Ground-state bootstrap of two coupled Kerr oscillators with one-photon driving

Bosonic modes a and b have, with no cut-off on the number of quanta,
  H = a†²a² + a†a − 3(a† + a) + 2b†²b² − 2b†b − 0.25(a†b†a + a†ab).
Bound its lowest eigenvalue E₀ on both sides.

Bounds, including derived ones, are rounded outwards (lower ones down, upper ones up). Widths and growth factors come from the printed numbers, and keep two significant digits.

Means are taken in a ground state, averaged over complex conjugation, so they are real. The equations of motion are
  [a, H] = 2a†a² − 0.25b†a − 0.25ab + a − 3
  [b, H] = 4b†b² − 0.25a†a − 2b
Stationarity, ⟨[O, H]⟩ = 0, gives
  O = a: 2⟨a†a²⟩ − 0.25⟨ab⟩ − 0.25⟨b†a⟩ + ⟨a⟩ − 3 = 0
  O = b: 4⟨b†b²⟩ − 0.25⟨a†a⟩ − 2⟨b⟩ = 0
  O = a²: 4⟨a†a³⟩ − 0.5⟨a²b⟩ − 0.5⟨b†a²⟩ + 4⟨a²⟩ − 6⟨a⟩ = 0
  O = a†b: −2⟨a†b†a²⟩ + 4⟨b†²ab⟩ − 0.25⟨a†a²⟩ + 0.25⟨b†ab⟩ + 0.25⟨b†²a⟩ − 3⟨b†a⟩ + 3⟨b⟩ = 0
  O = ab: 2⟨a†a²b⟩ + 4⟨b†ab²⟩ − 0.25⟨a†a²⟩ − 0.25⟨ab²⟩ − 0.25⟨b†ab⟩ − ⟨ab⟩ − 0.25⟨a⟩ − 3⟨b⟩ = 0
No operator lowers the ground energy, so ⟨O†[H, O]⟩ ≥ 0:
  O = a: −2⟨a†²a²⟩ + 0.5⟨a†ab⟩ − ⟨a†a⟩ + 3⟨a⟩ ≥ 0
  O = a†: 2⟨a†²a²⟩ − 0.5⟨a†ab⟩ + 5⟨a†a⟩ − 3⟨a⟩ − 0.5⟨b⟩ + 1 ≥ 0
  O = b: −4⟨b†²b²⟩ + 0.25⟨a†ab⟩ + 2⟨b†b⟩ ≥ 0
  O = b†: 4⟨b†²b²⟩ − 0.25⟨a†ab⟩ + 6⟨b†b⟩ − 2 ≥ 0
  O = a†a: 3⟨a⟩ ≥ 0
  O = a†b: 2⟨a†²b†a²b⟩ − 4⟨a†b†²ab²⟩ + 0.25⟨a†²a²b⟩ − 0.5⟨a†b†ab²⟩ + 7⟨a†b†ab⟩ − 4⟨b†²b²⟩ + 0.5⟨a†ab⟩ − 3⟨b†ab⟩ − 0.5⟨b†b²⟩ + 3⟨b†b⟩ ≥ 0

For a short certificate, H equals −6.5 + v†Gv, where the positive pivots of G's Gaussian elimination show that it is a sum of squares:
  v = (b†b, a†a, b, a, b†, a†, 1), G = [2, 0, 0.2427, 0.0166, −0.2427, −0.0166, −2.063; 0, 1, −0.1365, 0.6104, −0.1135, −0.6104, −1.109; 0.2427, −0.1365, 0.07274, −0.0675, 0, 0.08457, −0.1386; 0.0166, 0.6104, −0.0675, 1.7393, −0.08457, 0, −2.569; −0.2427, −0.1135, 0, −0.08457, 0.05326, 0.0675, 0.3813; −0.0166, −0.6104, 0.08457, 0, 0.0675, 0.4787, 0.1794; −2.063, −1.109, −0.1386, −2.569, 0.3813, 0.1794, 5.96804], pivots ≈ 2.0, 1.0, 0.025, 1.4, 0.0027, 0.0043, 0.017
So E₀ ≥ −6.5.

By themselves, squares O†O with O above degree 2 add nothing, since their leading terms can't cancel. They count in the rows that impose both ⟨O†O⟩ ≥ 0 and ⟨O†[H, O]⟩ ≥ 0. The table has the least and greatest ⟨H⟩ that the constraints allow, for all O up to a degree, from exactly checked semidefinite duals. The width between them is relative to 1.47, the best upper bound's gain over the best coherent state, whose energy is about −4.889.

constraints | free moments | lower | upper | width | seconds
squares only | 37 | −6.3635 | none | — | 0.06
both, degree 2 | 52 | −6.3635 | −4.80 | 1.1 | 0.2
both, degree 3 | 121 | −6.3603565 | −6.35987 | 3.3×10⁻⁴ | 2
both, degree 4 | 229 | −6.36035483 | −6.36035482 | 6.8×10⁻⁹ | 36

A trial state with 30 oscillator states a mode gives E₀ ≤ −6.36035482. With constraints left out at degree 3, each bound's distance from the opposite end of the best interval, [−6.36035483, −6.36035482], grows by the factor in brackets:

restriction | lower | upper
O above degree 2 only annihilates | −6.3625 (×1300) | −5.65 (×1500)
O above degree 2 has at most one creation operator | −6.36060 (×150) | −6.13 (×480)
no O above degree 2 mixes modes | −6.36091 (×330) | −6.17 (×390)
⟨O†[H, O]⟩ ≥ 0 only to degree 2, stationarity kept | −6.360379 (×14) | −6.24 (×250)
⟨O†O⟩ only to degree 2 | −6.3618 (×860) | −6.14 (×450)

With ⟨H⟩ at most the trial state's energy, the constraints bound other means, beside uncertified values.

mean of | certified at degree 3 | an optimum with squares only
a†a | [1.20443, 1.20444] | 1.21
b†b | [1.02078, 1.02085] | 1.03
a†²a² | [1.00061, 1.00063] | 1.00
a† + a | [2.13555, 2.13557] | 2.14
a†² + a² | [1.83300, 1.83301] | 1.83
a†b + b†a | [0.86828, 0.86833] | 0.88
a†b† + ab | [0.94851, 0.94856] | 0.96
a†b†ab | [1.23742, 1.23750] | 1.25

The best coherent state, rounded to a = 1.1 and b = 0.8, gives E₀ ≤ −4.870. On the Fock states |0, 1⟩, |1, 1⟩, |1, 2⟩, |2, 1⟩, |3, 1⟩,
  H = [−2, −3, 0, 0, 0; −3, −1, −0.25√2, −3√2, 0; 0, −0.25√2, 1, 0, 0; 0, −3√2, 0, 2, −3√3; 0, 0, 0, −3√3, 7],
and the vector (0.72, 1, 0.05, 0.7, 0.28) gives E₀ ≤ −6.14. The ratio ⟨a†²a²⟩/⟨a†a⟩² is in [0.6897, 0.6898], so the number distribution is narrower than Poisson's. The variance of a + a† is in [0.6812, 0.6814], below the vacuum's 1. The covariance of a†a and b†b is positive, in [0.00786, 0.00805].